Barta's bound for the XY model on a 10-site fragment of the body-centred cubic lattice

For 10 spins 1/2, H = Σ (SᵢˣSⱼˣ + SᵢʸSⱼʸ) over 16 bonds: 1–3, 1–4, 1–5, 2–3, 2–5, 2–6, 3–7, 3–8, 4–7, 4–9, 5–7, 5–8, 5–9, 5–10, 6–8, 6–10. Bound the lowest energy E with total Sᶻ = 0, and the step from E to the lowest energy with Sᶻ = 1.

Bounds are rounded outwards (lower ones down, upper ones up) unless marked “about”, and the stars' minima are rounded down. Errors and the step's range come from the printed bounds.

Rotating the sublattice {3,4,5,6} by π about z (Marshall) makes every exchange element −1/2, so E ≥ min Hψ/ψ for any ψ > 0 on the 252 configurations with 5 spins down. If a counts antiparallel bonds, ψ = 1 has Hψ/ψ = −0.5a. As a is at most 14 and averages 16×2×5×5/(10×9) = 80/9, −7 ≤ E ≤ −4.444.

Take ψ = tᵃ with t = 1.13. Exchanging an antiparallel bond's spins adds −½t^(the change in a) to the diagonal energy. The worst configuration at each a:
a | configurations | down spins of the worst | Hψ/ψ
14 | 4 | {3,4,5,6,9} | −½(2t⁻² + t⁻³ + 3t⁻⁴ + 8t⁻⁵) ≥ −4.221
13 | 8 | {1,3,4,5,6} | −½(t⁻¹ + t⁻² + 4t⁻³ + 4t⁻⁴ + 3t⁻⁵) ≥ −4.261
12 | 8 | {1,3,5,6,9} | −½(t² + t + 2t⁻¹ + t⁻² + 5t⁻³ + 2t⁻⁴) ≥ −4.826
11 | 12 | {1,3,6,7,9} | −½(4t + 1 + t⁻¹ + 4t⁻² + t⁻³) ≥ −5.116
10 | 38 | {1,2,5,6,7} | −½(t² + 2t + 4 + 3t⁻¹) ≥ −5.096
9 | 76 | {2,3,4,6,9} | −½(t⁵ + t⁴ + t + 3 + 3t⁻¹) ≥ −5.129
8 | 62 | {1,2,3,4,6} | −½(2t⁵ + 4t + 2) ≥ −5.103
7 | 32 | {2,3,6,8,9} | −½(5t³ + t + 1) ≥ −4.673
6 | 8 | {1,2,3,4,7} | −½(t⁵ + 3t³ + t² + t) ≥ −4.290
5 | 4 | {1,3,4,7,9} | −½(4t³ + t²) ≥ −3.525
So E ≥ −5.129. Raising t worsens the row a = 9, and lowering it a = 11. Numerically, those values of a hold 30% and 7.7% of the true state's weight.

For comparison, a star of d bonds with Sᶻ = m has its lowest level at −Δ/4 − ½√((d+1)²/4 + (Δ² − 1)m²) if |m| ≤ (d − 1)/2, where Δ = 0 is the zz coupling. Its polarized states, at Δd/4, lie higher. H is the sum of the stars of 3, 4 and 6 bonds around {3,4,5,6}, with the minima −4/4, −½√(2.5² − 1×0.5²) and −½√(3.5² − 1×0.5²), so E ≥ −2×1 − 1.225 − 1.733 = −4.958.

The eigenvector certifies −4.67785 ≤ E ≤ −4.67784. Barta's and Rayleigh's bounds, each optimized, with parameters counted after symmetry and errors relative to that upper end:
  tᵃ (1 parameter): −5.119 (9.4%) and −4.627 (1.1%)
  a factor per bond (5 parameters): −4.902 (4.8%) and −4.659 (0.40%)
  + pairs at distance 2 (12 parameters): −4.721 (0.92%) and −4.67705 (0.017%)
  + all pairs (12 parameters): −4.721 (0.92%) and −4.67705 (0.017%)
Rayleigh's best t is about 1.125, and at its unrounded value Barta's bound is about −5.127.

With 4 spins down, such functions give [−4.574, −4.5008]. So by them alone the step lies between −4.574 + 4.67705 = 0.10305 and −4.5008 + 4.721 = 0.2202. That sector's eigenvector certifies [−4.50282, −4.50281], and the two eigenvectors narrow the difference to [0.17502, 0.17504].